Diffusion coefficient of a generalized exclusion process with up to 3 particles a site

Each site of an infinite chain holds 0 to 3 particles. Strings of adjacent sites change at these rates:
10 ⇌ 01: 3 both ways
11 ⇌ 02: 1 forward, 2 back
12 ⇌ 03: 4 forward, 1 back
20 ⇌ 11: 2 forward, 1 back
21 ⇌ 12: 4 both ways
22 ⇌ 13: 8 forward, 1 back
30 ⇌ 21: 1 forward, 4 back
31 ⇌ 22: 1 forward, 8 back
32 ⇌ 23: 3 both ways
In equilibrium the sites are independent, and 0, 1, 2, 3 have probabilities 2/9, 2/9, 1/9, 4/9. Particles are conserved, so there is no gap: if nothing else is conserved, hydrodynamics predicts that a wave of small wave number k relaxes at the rate Dk². Bound the Green–Kubo coefficient D.

Bounds are rounded outwards (lower ones down, upper ones up). Percentages come from the printed bounds, and the one after “at least” is rounded down.

The density is 16/9, and the particle number's variance per site is χ = 122/81. By the Varadhan–Spohn formula, Dχ is the infimum of ΣPc(d + δG)². The sum is over the forward moves, of probability P, rate c and particle displacement d, and δG is the change in any weighted count G of local patterns. G = 0 gives Dχ ≤ (4/81)(3) + (4/81) + (2/81)(4) + (2/81)(2) + (2/81)(4) + (1/81)(8) + (8/81) + (8/81) + (4/81)(3) = 8/9, so D ≤ 36/61.

Upper bounds. Let N count a pattern, with * for any site. Scaling one count optimally removes b²/A, where b = ΣPc·d·δG and A = ΣPc·δG². For G = N(23) − N(32), the flux Pc splits by (d, δG) as (1, −1): 1120/6561, (1, 0): 1016/2187, (1, 1): 448/2187, (1, 2): 320/6561. The distinct gains from a pattern of up to 2 sites that contains no 0, alone or less its mirror image:
G | b | A | D ≤
N(12) | 20/729 | 2140/6561 | 0.5887
N(13) | 32/729 | 304/729 | 0.5871
N(23) | 16/243 | 1904/6561 | 0.5803
N(12) − N(21) | 40/729 | 3904/6561 | 0.5869
N(13) − N(31) | 64/729 | 1408/2187 | 0.5823
N(23) − N(32) | 32/243 | 416/729 | 0.5700
Together, N(23) − N(32) and N(13) − N(31) have A = [[3744,−2464], [−2464,4224]]/6561 and b = (32/243, 64/729). The weights −A⁻¹b = (−90/173, −0.440) remove b·A⁻¹b, and give D ≤ 0.5191.

Lower bounds. Take other reversible rates a, of either sign, on the same moves, such that forward minus backward rates in a window equal h(window less its last site) − h(window less its first). Then ΣPa·δG = 0 for every G, and Cauchy–Schwarz gives Dχ ≥ (ΣPad)²/Σ(Pa²/c).
With each rule padded to 2 sites, take a = 3 for 10→01, 1 for 11→02, 28 for 12→03, 2 for 20→11, 27 for 21→12, 32 for 22→13, 7 for 30→21, 4 for 31→22, 5 for 32→23. Then h = 3[1] + 2[2] + 7[3], where brackets test a pattern. So Dχ ≥ (10/3)²/(8747/486), and D ≥ 0.4098.

Optimizing over all patterns, or all such rates, within a window:
sites | independent choices of a | D ≥ | D ≤ | seconds
2 | 3 | 0.4099 | 0.5188 | <0.01
3 | 3 | 0.4099 | 0.5110 | 0.08
4 | 24 | 0.4803 | 0.5092 | 1
5 | 78 | 0.4849 | – | 1

So 0.4849 ≤ D ≤ 0.5092, a width of 4.8% of the upper bound. The uncorrelated estimate G = 0 is too high by at least 15%. With the same rates at other densities (a on 4 sites, G on 3):
density | bound from G = 0 | D ≥ | D ≤
192/1633 | 2.260 | 2.246 | 2.251
36/79 | 1.121 | 1.028 | 1.060
348/125 | 0.8800 | 0.8490 | 0.8555
8928/3017 | 1.662 | 1.656 | 1.658